Ground-state bootstrap of a chain of quartic oscillators

On the whole of ℝ³, with ħ = 1, H = ½(p_x² + p_y² + p_z²) + V and
  V = 0.5(x⁴ + y⁴ + z⁴) + 0.25(y − z)² + 0.5x²y².
Bound the ground energy E₀ on both sides.

Bounds, including derived ones, are rounded outwards (lower ones down, upper ones up). Widths and growth factors come from the printed numbers, and keep two significant digits.

Expanded, V = 0.5x⁴ + 0.5x²y² + 0.5y⁴ + 0.5z⁴ + 0.25y² − 0.5yz + 0.25z². The ground state is invariant under x → −x and (y, z) → (−y, −z). The partial derivatives of V are
  V_x = 2x³ + xy²
  V_y = x²y + 2y³ + 0.5y − 0.5z
  V_z = 2z³ − 0.5y + 0.5z
Stationarity, ⟨[H, O]⟩ = 0, gives
  O = xp_x: ⟨p_x²⟩ = 2⟨x⁴⟩ + ⟨x²y²⟩
  O = yp_y: ⟨p_y²⟩ = ⟨x²y²⟩ + 2⟨y⁴⟩ + 0.5⟨y²⟩ − 0.5⟨yz⟩
  O = zp_z: ⟨p_z²⟩ = 2⟨z⁴⟩ − 0.5⟨yz⟩ + 0.5⟨z²⟩
  O = yp_z − zp_y: −⟨x²yz⟩ − 2⟨y³z⟩ + 2⟨yz³⟩ − 0.5⟨y²⟩ + 0.5⟨z²⟩ = 0
So E₀ = ⟨ε⟩, with ε = 1.5x⁴ + 1.5x²y² + 1.5y⁴ + 1.5z⁴ + 0.5y² − yz + 0.5z².

Every state has ⟨O†O⟩ ≥ 0, and the ground state also has ⟨O†[H, O]⟩ ≥ 0, as O cannot lower its energy. For O = ∂_x + W, with a polynomial W, these are ⟨P⟩ ≥ 0 and ⟨N⟩ ≥ 0, where
  P = xV_x + W² − W_x, N = ½V_xx − 2WV_x + 0.5|∇W|², and likewise in the other variables.

From below:
  O = ∂_x + 1.1x: P₁ = 2x⁴ + x²y² + 1.21x² − 1.1
  O = ∂_y + 1.3y − 0.2z: P₂ = x²y² + 2y⁴ + 2.19y² − 1.02yz + 0.04z² − 1.3
  O = ∂_z − 0.2y + 1.2z: P₃ = 2z⁴ + 0.04y² − 0.98yz + 1.94z² − 1.2
  ε − 0.5P₁ − 0.5P₂ − 0.5P₃ = 0.5x⁴ + 0.5x²y² + 0.5y⁴ + 0.5z⁴ − 0.605x² − 0.615y² − 0.49z² + 1.8
This equals 1.42 + vᵀGv, where the positive pivots of G's Gaussian elimination show that it is a sum of squares:
  v = (z², y², x², 1), G = [0.5, 0, 0, −0.245; 0, 0.5, 0.25, −0.3075; 0, 0.25, 0.5, −0.3025; −0.245, −0.3075, −0.3025, 0.38], pivots ≈ 0.50, 0.50, 0.38, 0.012
Hence E₀ ≥ 1.42.

From above:
  O = ∂_x + 2x: N₄ = −8x⁴ − 4x²y² + 3x² + 0.5y² + 2
  O = ∂_y + 2y: N₅ = −4x²y² − 8y⁴ + 0.5x² + y² + 2yz + 2.25
  O = ∂_z + 2.1z: N₆ = −8.4z⁴ + 2.1yz + 0.9z² + 2.455
  −ε − 0.25N₄ − 0.26N₅ − 0.25N₆ = 0.5x⁴ + 0.54x²y² + 0.58y⁴ + 0.6z⁴ − 0.88x² − 0.885y² − 0.045yz − 0.725z² − 1.69875
This equals −2.45 + vᵀGv:
  v = (z², yz, y², x², 1), G = [0.6, 0, −0.02, 0, −0.3625; 0, 0.04, 0, 0, −0.0225; −0.02, 0, 0.58, 0.27, −0.4425; 0, 0, 0.27, 0.5, −0.44; −0.3625, −0.0225, −0.4425, −0.44, 0.75125], pivots ≈ 0.60, 0.040, 0.58, 0.37, 0.024
Hence E₀ ≤ 2.45.

Give weight 1 to x, y and z and weight 2 to each momentum. Both conditions, for all O up to a total weight, and stationarity, for products of two such O, form a semidefinite program in the moments. Its least and greatest ⟨H⟩ bound E₀, and its duals are checked exactly. The width between the bounds is relative to the zero-point energy, E₀ − min V ≈ 1.81.

constraints | free moments | lower | upper | width | seconds
⟨V⟩ with position moments only | 13 | 0 | none | — | 0.02
weight 2, without ⟨O†[H, O]⟩ ≥ 0 | 12 | 1.43 | none | — | 0.02
weight 2 (13 operators) | 12 | 1.43 | 2.41 | 0.54 | 0.04
weight 3 (32 operators) | 32 | 1.8073 | 1.851 | 0.024 | 0.1
weight 4 (71 operators) | 65 | 1.810419 | 1.81100 | 3.2×10⁻⁴ | 0.7
weight 5 (140 operators) | 129 | 1.81043302 | 1.81043365 | 3.5×10⁻⁷ | 5
weight 6 (259 operators) | 225 | 1.81043304 | 1.81043305 | 5.5×10⁻⁹ | 66

Trial states give E₀ ≤ 1.8201 (Hartree product) and E₀ ≤ 1.81043305 (24 oscillator states a variable). The bootstrap's upper bound passes the first at weight 4.

With constraints left out at weight 4, each bound's distance from the opposite end of the best interval, [1.81043304, 1.81043305], grows by the factor in brackets:

restriction | lower | upper
momenta appear in no product | 1.8016 (×630) | 2.37 (×990)
no O above weight 2 mixes three variables | 1.810418 (×1.1) | 1.81101 (×1.0)
⟨O†O⟩ only without momenta | 1.51 (×21000) | 1.890 (×140)
⟨O†[H, O]⟩ ≥ 0 only to weight 3, stationarity kept | 1.8073 (×220) | 1.851 (×72)
no O of weight 4 acts on x | 1.8091 (×95) | 1.829 (×33)

The same constraints bound other means. The further columns are uncertified.

mean of | certified at weight 4 | a loose optimum at weight 2, without ⟨O†[H, O]⟩ ≥ 0 | Hartree product state
x² | [0.34171, 0.34249] | 0.4420 | 0.34
y² | [0.31763, 0.31812] | 0.40 | 0.31
z² | [0.33479, 0.33537] | 0.44 | 0.33
x²y² | [0.10376, 0.10446] | 0.17 | 0.11
yz | [0.03395, 0.03424] | 0.069 | 0 within 10⁻⁴
x²z² | [0.11422, 0.11504] | 0.20 | 0.11
x⁴ | [0.31996, 0.32042] | 0.1954 | 0.32
p_x² | [0.74425, 0.74470] | 0.57 | 0.74

The loose optimum has ⟨x⁴⟩/⟨x²⟩² = 1.00, as if |x| took a single value, while the true ratio is in [2.727, 2.745]. The covariance of x² and y² is in [−0.0052, −0.0040], so they are anticorrelated. O = 0.85y + z − 0.03x²y − 0.05y³ has zero mean, ⟨O[H, O]⟩ ≤ 0.816 and ⟨O²⟩ ≥ 0.5906, so E₁ − E₀ ≤ 1.382 (diagonalization gives 1.373).